A moment bootstrap for the ionic Hubbard model on the two-leg ladder at n = 3/2

Spin-½ electrons move on an infinite one-dimensional lattice with sites A, B, C and D in each cell. Each cell's bonds, with the far end's cell offset in brackets, are of two types:
  α (legs): A–C, B–D, C–A(1), D–B(1)
  β (rungs): A–B, C–D
Each site has three bonds.

  H = −Σ_bonds t T_ij + Σ_sites [U d_i + ε n_i],

with T_ij = Σ_σ (c†_iσ c_jσ + h.c.), n_i = n_i↑ + n_i↓ and d_i = n_i↑ n_i↓. Here t = 1 and U = 2; ε = 0.5 on A and D; ε = −0.5 on B and C. There are n = 3/2 electrons per site, or 6 per cell, and e is the ground-state energy per site. Which families of operators raise the lower bound on e most?

Bounds on e are rounded outwards (lower ones down, upper ones up). Gaps and percentages come from the rounded bounds.

For any operators O_a, the matrix ⟨O_a† O_b⟩ is positive semidefinite. The expectation values (moments) of a ground state averaged over the symmetries of H obey this. So the least energy of all symmetric moments that do, and that have the given density, is a lower bound, which a sum of squares certifies. Sites are named by position, so B1 is site B of cell 1. The equations of motion
  [c↑(A1), H] = −[c↑(C0) + c↑(B1) + c↑(C1)] + 0.5 c↑(A1) + 2 n↓(A1) c↑(A1),
  [c↑(B1), H] = −[c↑(D0) + c↑(A1) + c↑(D1)] − 0.5 c↑(B1) + 2 n↓(B1) c↑(B1)
suggest which O to try.

Positive density matrices on single bonds, kept throughout, give e ≥ −0.52070. At that optimum the amplitudes g = ⟨c†_i↑ c_j↑⟩ around site A have Σg² = 3 × 0.2466² ≈ 0.182, within Pauli's limit ⟨n↑⟩(1 − ⟨n↑⟩) = 0.709 × 0.291 ≈ 0.206. Operators are taken from windows: those of radius 0 to 5, counted in bonds, around the site B0 hold 1, 4, 8, 12, 16 and 20 sites. Taking as O every c_i and c†_i in the largest window gives −0.17471. That optimum has Σg² = 2 × 0.159² + 0.242² ≈ 0.109. The site is empty, spin up, spin down or doubly occupied with probabilities 0, 0.3055, 0.3055 and 0.389, for which Cauchy–Schwarz allows 0.3055(√0 + √0.389)² ≈ 0.119. Adding b_iσ = (2n_i,−σ − 1)c_iσ gives −0.10337. With windows of radius 0, 1, 2, 3 and 5 this bound is −0.52070, −0.40170, −0.15512, −0.11445 and −0.10337.

Upper bounds come from trial states. Uncorrelated sites, filled at random so as to minimize just the on-site terms, have energy 0.75. A Hartree–Fock state (local spins up to 0.06, hardly any net spin) gives e ≤ −0.03589. Matrix-product states of bond dimension 16, 40 and 100 give e ≤ −0.05512, −0.06289 and −0.06445. A gap is the distance from a lower bound to −0.06445, relative to the energy 0.75 + 0.06445 = 0.81445 gained over the uncorrelated sites.

Each round now tries every remaining family and keeps the best. One-site operators fill the window of radius 2, and the others that of radius 1, which has 3 bonds. Here a pair i, j is a bond; a triple i, j, k is any three connected sites; l is two bonds from i; ñ_i = n_i − 1; S is the spin. Adjoints and all spin components are included. The 3-site ρ is the density matrix of the sites A0 B0 C0, A0 B0 D0, A0 C0 A1 and B0 D0 B1. A ground state also has ⟨[H, O]⟩ = 0, which is tried for number-conserving O of low degree whose equation needs no new moments. Each entry is the rise of the rounded lower bound, in percent of the distance 0.03892 from −0.10337 to the upper bound, and 0 stands for anything under 0.05.
family | new moments at first | round 1 | round 2 | round 3 | round 4 | round 5 | round 6
{n_i, n_i², S_i, c†_i c_j} | 67 | 0.3 | 0 | 0 | 0.1 | 0 | 0
{c_i c_i, c_i c_j} | 21 | 0 | 0 | 0 | 0.1 | 0.1 | 0
ñ_i c_j | 115 | 12.4 | 3.6 | 3.2 | 2.9 | 3.4 | kept
S_i c_j | 115 | 23.5 | kept | kept | kept | kept | kept
c†_i c_j c_j | 114 | 11.3 | 1.5 | 1.1 | 2.2 | 1.8 | 1.5
S_i S_j | 4 | 0 | 0 | 0 | 0 | 0 | 0
{c†_i b_j, b†_i b_j} | 26 | 1.4 | 0 | 0 | 0 | 0 | 0
S_i b_j | 115 | 15.5 | 2.5 | 2.1 | 1.4 | 1.0 | 0.5
c†_i c_j c_k | 362 | 5.3 | 7.6 | 5.7 | kept | kept | kept
c_i c_j c_k | 28 | 0 | 0 | 0 | 0.3 | 0.4 | 0
ñ_i c_l | 81 | 1.6 | 0.6 | 4.3 | 3.8 | kept | kept
S_i c_l | 82 | 11.9 | 9.1 | kept | kept | kept | kept
3-site ρ | 240 | 8.7 | 2.7 | 2.6 | 1.8 | 1.1 | 0.2
⟨[H, O]⟩ = 0 | 0 | 0.5 | 1.7 | 0.7 | 1.6 | 1.4 | 1.8
Once S_i c_l is in, the gain from ñ_i c_l grows from 0.6% to 4.3%. Most of what S_i b_j offered in round 1 is also supplied by S_i c_j. Most of what c†_i c_j c_j offered in round 1 is also supplied by S_i c_j.

In the ladder each row adds to those above it. The last columns are some uncertified means at one optimum. Sums and limits use their unrounded values.
added | moments | largest matrix | seconds for this solve alone | lower bound | gap | d_i on B and C | T_ij on α | T_ij on β | S_i·S_j on α | S_i·S_j on β | Σg² | its Cauchy–Schwarz limit
bonds only | 24 | 4 | <0.1 | −0.52070 | 56% | 0.582 | 0.986 | 0.986 | 0.000 | 0.000 | 0.182 | 0.122
c_i | 50 | 20 | <0.1 | −0.17471 | 14% | 0.611 | 0.636 | 0.967 | −0.030 | −0.001 | 0.109 | 0.119
b_i | 110 | 40 | <0.1 | −0.10337 | 4.8% | 0.618 | 0.678 | 0.827 | −0.104 | −0.144 | 0.100 | 0.185
S_i c_j | 225 | 46 | 0.1 | −0.09423 | 3.7% | 0.624 | 0.663 | 0.861 | −0.038 | −0.100 | 0.101 | 0.188
S_i c_l | 308 | 52 | 0.1 | −0.09068 | 3.2% | 0.621 | 0.664 | 0.862 | −0.040 | −0.090 | 0.101 | 0.191
c†_i c_j c_k | 675 | 70 | 0.6 | −0.08848 | 3.0% | 0.623 | 0.667 | 0.855 | −0.037 | −0.085 | 0.101 | 0.191
ñ_i c_l | 747 | 76 | 1 | −0.08699 | 2.8% | 0.623 | 0.664 | 0.863 | −0.037 | −0.087 | 0.102 | 0.192
ñ_i c_j | 839 | 82 | 1 | −0.08567 | 2.6% | 0.623 | 0.661 | 0.868 | −0.036 | −0.088 | 0.102 | 0.193
⟨[H, O]⟩ = 0 | 839 | 82 | 0.9 | −0.08497 | 2.5% | 0.630 | 0.658 | 0.869 | −0.038 | −0.086 | 0.101 | 0.194
all the others at once | 1248 | 94 | 3 | −0.08349 | 2.3% | 0.630 | 0.656 | 0.876 | −0.040 | −0.089 | 0.102 | 0.196

From the bound −0.08497 after round 6, leaving out c_i costs 0.21568; b_i costs 0.04110; S_i c_l costs 0.00278; S_i c_j costs 0.00272; c†_i c_j c_k costs 0.00179; ñ_i c_j costs 0.00148; ñ_i c_l costs 0.00143; ⟨[H, O]⟩ = 0 costs 0.00070.

The gap 0.01904 of the best bound splits among the terms of H by the difference of their uncertified means:
term | coefficient per site | mean in the bound | in the best trial state | part of the gap
d_i on A and D | 1 | 0.4342 | 0.4474 | 0.0132
n_i on A and D | 0.25 | 1.3918 | 1.3960 | 0.0011
d_i on B and C | 1 | 0.6304 | 0.6286 | −0.0018
n_i on B and C | −0.25 | 1.6082 | 1.6040 | 0.0011
T_ij on α bonds | −1 | 0.6560 | 0.6178 | 0.0382
T_ij on β bonds | −0.5 | 0.8759 | 0.9415 | −0.0328

Result: −0.08349 ≤ e ≤ −0.06445, a gap of 2.3%. The best mean-field energy found, −0.03589, is too high by 0.02856 to 0.04760.